The third electron miniband of a nonpolar GaN/AlGaN superlattice with eight layers in 9.3 nm

At zero in-plane momentum, an electron's envelope u(z) has H = −(d/dz) p (d/dz) + V, with p = (38.1/m) meV nm² for a relative mass m. These model layers repeat without end:

layer | material | d (nm) | V (meV) | m
1 | Al0.5Ga0.5N | 0.5 | 850 | 0.26
2 | GaN | 2 | 0 | 0.2
3 | Al0.5Ga0.5N | 0.5 | 850 | 0.26
4 | GaN | 1.2 | 0 | 0.2
5 | Al0.5Ga0.5N | 0.8 | 850 | 0.26
6 | GaN | 1.5 | 0 | 0.2
7 | Al0.5Ga0.5N | 0.8 | 850 | 0.26
8 | GaN | 2 | 0 | 0.2

Enclose miniband 3 for all Bloch vectors, in meV.

All bounds are rounded outwards (lower ones down, upper ones up). Widths, gaps and percentages come from the printed bounds.

A free (Neumann) cut lets u jump, so it can only lower the levels. A hard (Dirichlet) one forces u = 0, and can only raise them. Neither leaves any dependence on the Bloch vector. Cutting all eight interfaces leaves boxes with levels V + p(jπ/d)², from j = 0 if free and j = 1 if hard. Here p ≈ 146.538, 190.50, 146.538, 190.50, 146.538, 190.50, 146.538, 190.50 and pπ²/d² ≈ 5785.1, 470.04, 5785.1, 1305.7, 2259.8, 835.63, 2259.8, 470.04. Rounded outwards, the free levels start 0, 0, 0, 0 and the hard ones 471, 471, 836, 1306.

Cutting through the middles of layers 1, 3, 5 and 7 leaves four wells.

between layers | lowest free levels ≥ | lowest hard levels ≤
1 and 3 | 126.3, 588.1 | 283.1, 1142.1
3 and 5 | 238.3 | 530.0
5 and 7 | 215.6, 843.0 | 356.5, 1445.4
7 and 1 | 141.3, 606.9 | 260.2, 1050.1

Sorted, these put miniband 3 in [215.6, 356.5] and miniband 4 above 238.3, which doesn't separate them.

Each level is certified by a count. A layer's solution with end values u and w gives ⟨H − E⟩ = a(u² + w²) − 2buw, where q = √(|E − V|/p), a = pq cot qd and b = pq/sin qd (hyperbolic if E < V). Adding these forms gives an exact Schur complement, a cyclic matrix in which neighbouring interfaces couple by −b (the last by +b if u is antiperiodic). So the levels below E number Σ ⌊qd/π⌋, over layers with E > V, plus that matrix's negative pivots (Wittrick–Williams).

By Floquet theory the bottom of miniband 3 is the third periodic level. At E = 265.1, with p and q unrounded in the later columns:

layer | E − V | q | qd | a | b
1 | −584.9 | 1.9979 | 0.999 | 384.636 | 249.468
2 | 265.1 | 1.1797 | 2.359 | −226.136 | 318.809
3 | −584.9 | 1.9979 | 0.999 | 384.636 | 249.468
4 | 265.1 | 1.1797 | 1.416 | 35.161 | 227.460
5 | −584.9 | 1.9979 | 1.598 | 317.734 | 123.468
6 | 265.1 | 1.1797 | 1.769 | −45.249 | 229.236
7 | −584.9 | 1.9979 | 1.598 | 317.734 | 123.468
8 | 265.1 | 1.1797 | 2.359 | −226.136 | 318.809

From the interface before layer 1, the diagonal is 158.500, 158.500, 158.500, 419.797, 352.895, 272.485, 272.485, 91.598 and the corner entry −318.809. These rounded entries have pivots 159, −234, 593, 315, 189, 192, −1.7, 38.4, of the same signs as the exact ones, so the count is 0 + 2 = 2 and the bottom is above 265.1.

The top of miniband 3 is the third antiperiodic level. At E = 281.9:

layer | E − V | q | qd | a | b
1 | −568.1 | 1.9690 | 0.984 | 382.157 | 250.591
2 | 281.9 | 1.2165 | 2.433 | −270.341 | 356.071
3 | −568.1 | 1.9690 | 0.984 | 382.157 | 250.591
4 | 281.9 | 1.2165 | 1.460 | 25.838 | 233.173
5 | −568.1 | 1.9690 | 1.575 | 314.354 | 124.780
6 | 281.9 | 1.2165 | 1.825 | −60.137 | 239.413
7 | −568.1 | 1.9690 | 1.575 | 314.354 | 124.780
8 | 281.9 | 1.2165 | 2.433 | −270.341 | 356.071

From the interface before layer 1, the diagonal is 111.816, 111.816, 111.816, 407.995, 340.192, 254.217, 254.217, 44.013 and the corner entry 356.071. These rounded entries have pivots 112, −450, 394, 248, 121, 126, −201, −6.2, of the same signs as the exact ones, so the count is 0 + 3 = 3 and the top is below 281.9.

Bisecting on the same count gives the levels for each choice of cut:

cut at | bottom ≥ | top ≤ | excess over the last row's width | time
every interface | 0 | 836 | 4894% | –
every barrier | 215.6 | 356.5 | 742% | 0.6 s
middle of layer 1 only | 264.7 | 283.4 | 12% | 0.1 s on average
middle of layer 2 only | 236 | 352 | 593% | –
middle of layer 3 only | 246.8 | 283.3 | 118% | –
middle of layer 4 only | 257.3 | 285.6 | 69% | –
middle of layer 5 only | 254.5 | 318.0 | 279% | –
middle of layer 6 only | 256 | 362 | 533% | –
middle of layer 7 only | 238.2 | 293.4 | 230% | –
middle of layer 8 only | 231 | 375 | 760% | –
no cut | 265.11 | 281.85 | – | 0.1 s

The free cut in layer 7 loses about 27 at the bottom. Adding γu² just after it and subtracting γu² just before it changes nothing in the uncut crystal, but makes the bound 258.91 at γ = −200, 265.11 at γ = −400 and 250.21 at γ = −800 meV nm. These γ are chosen from the uncut crystal's edge state, as about half, once and twice its p(du/dz)/u ≈ −402 there.

With no cut, the bottom is also at most 265.12 and the top at least 281.84, so the width lies in [16.72, 16.74]. Miniband 2 ends in [217.55, 217.56], so the gap below lies in [47.55, 47.57]. Miniband 4 starts in [375.24, 375.25], so the gap above lies in [93.39, 93.41].